Random isotopes in a harmonic zincblende lattice: the zero-point energy

Atoms of mass 1 (A) and 2 (B) on an infinite zincblende lattice of A and B atoms move in three dimensions. A spring along the unit vector d costs ½K(d·(x_i − x_j))², with K = 3 to first neighbours (2 springs per atom) and K = 1 to second neighbours (6 springs per atom). Independently, with probability 1/2, each A atom has its mass multiplied by 9.
Bound the quantum ground-state energy per atom, e, with ħ = 1.

Bounds and ranges, including those in percent, are rounded outwards (lower ends down, upper ends up). Gaps and other percentages come from the printed bounds.

Let ξ = 1 or 1/9 be the factor on an A atom's inverse mass, so that ξ_k = ⟨ξᵏ⟩ = 5/9, 41/81, 365/729, 3281/6561. With D the force-constant matrix in mass-weighted coordinates, e = ½ tr √D per atom. This is 3.47137 to 3.47243 if every ξ = 1, and 2.12293 to 2.12427 if every ξ = 1/9. It is jointly concave in the ξ's and, as a trace norm, jointly convex in their square roots. By Jensen's inequality, the uniform crystal with ξ = 5/9 gives e ≤ 2.9513, and that with ξ = 4/9 = ⟨√ξ⟩² gives e ≥ 2.7908. With Φ the force constants, D has the spectrum of D′ = √Φ M⁻¹ √Φ, which is linear in the ξ's. Raising one ξ lowers D′^(−1/2), and with it the slope of e in any other, so e is also concave in the probability. Two pure domains thus give e ≥ 1/2 × 3.47137 + 1/2 × 2.12293 ≥ 2.7971.

At most μ₀ = 3 modes per atom can have ω > 0. The moments μ_k = tr Dᵏ per atom are sums over closed walks on the atoms. Staying has the matrix weight Σ K ddᵀ/m, and stepping along a spring −K ddᵀ/m. Using one A atom j times brings a factor ξ_j:
μ₁ = 6 + 12ξ₁ = 38/3
μ₂ = 51/2 + 18ξ₁ + 96ξ₂ + 6ξ₁² = 1547/18
μ₃ = 915/8 + 99ξ₁ + 216ξ₂ − 18ξ₁² + 768ξ₃ + 144ξ₁ξ₂ + 3ξ₁³ = 1358249/1944
μ₄ = 17181/32 + 510ξ₁ + 1164ξ₂ − 21ξ₁² + 2304ξ₃ − 240ξ₁ξ₂ − 24ξ₁³ + 6144ξ₄ + 1536ξ₁ξ₃ + 774ξ₂² + 132ξ₁²ξ₂ + (9/2)ξ₁⁴ ≈ 6203.997

Now 2e sums ω over the modes, and μ_k sums ω²ᵏ. By Hölder's inequality, e ≤ ½√(μ₀μ₁) ≤ 3.0823 and e ≥ ½√(μ₁³/μ₂) ≥ 2.4313. Polynomials that are nonnegative for ω ≥ 0 and have no odd power beyond ω, summed over the modes, do better:
(ω − 1.5)²(ω − 3)²(ω² + 9ω + 24.75) = ω⁶ − 27ω⁴ + 379.6875ω² − 820.125ω + 501.1875 ≥ 0, so 1640.25e ≤ 501.1875μ₀ + 379.6875μ₁ − 27μ₂ + μ₃, or e ≤ 2.8601.
ω(ω − 2)²(ω − 3)²(31ω³ + 310ω² + 1111ω + 1500) = 31ω⁸ − 842ω⁶ + 8623ω⁴ − 50004ω² + 54000ω ≥ 0, so 108000e ≥ 50004μ₁ − 8623μ₂ + 842μ₃ − 31μ₄, or e ≥ 2.6690.

Such polynomials with n double roots need the moments up to μ_2n, and the best roots are Gauss nodes. The moments are exact, from an expansion in the fluctuations of ξ with the listed number of terms.
n | μ_2n/μ_(2n−1) | terms | e ≥ | e ≤ | gap/upper bound | seconds from n − 1 to n
2 | 8.88 | 7730 | 2.676 | 2.856 | 6.3% | 0.04
3 | 9.60 | 94610 | 2.736 | 2.817 | 2.9% | 0.2
4 | 9.94 | 1122550 | 2.7706 | 2.8066 | 1.3% | 5
The moments haven't caught up with the lower bound from uniform crystals, and 2.7971 ≤ e ≤ 2.8066.

The random mixture lies at most 0.34% above two pure domains. At other probabilities, with n = 3 or the domains for the lower bound:
probability | μ₁ | μ₂ | e ≥ | e ≤ | excess over domains
0.1 | 254/15 | 133.40 | 3.3365 (domains) | 3.3483 | at most 0.36%
0.25 | 46/3 | 6233/54 | 3.1342 (domains) | 3.1509 | at most 0.54%
0.75 | 10 | 1027/18 | 2.4600 (domains) | 2.4768 | at most 0.69%
0.9 | 8.4 | 6001/150 | 2.2577 (domains) | 2.2725 | at most 0.66%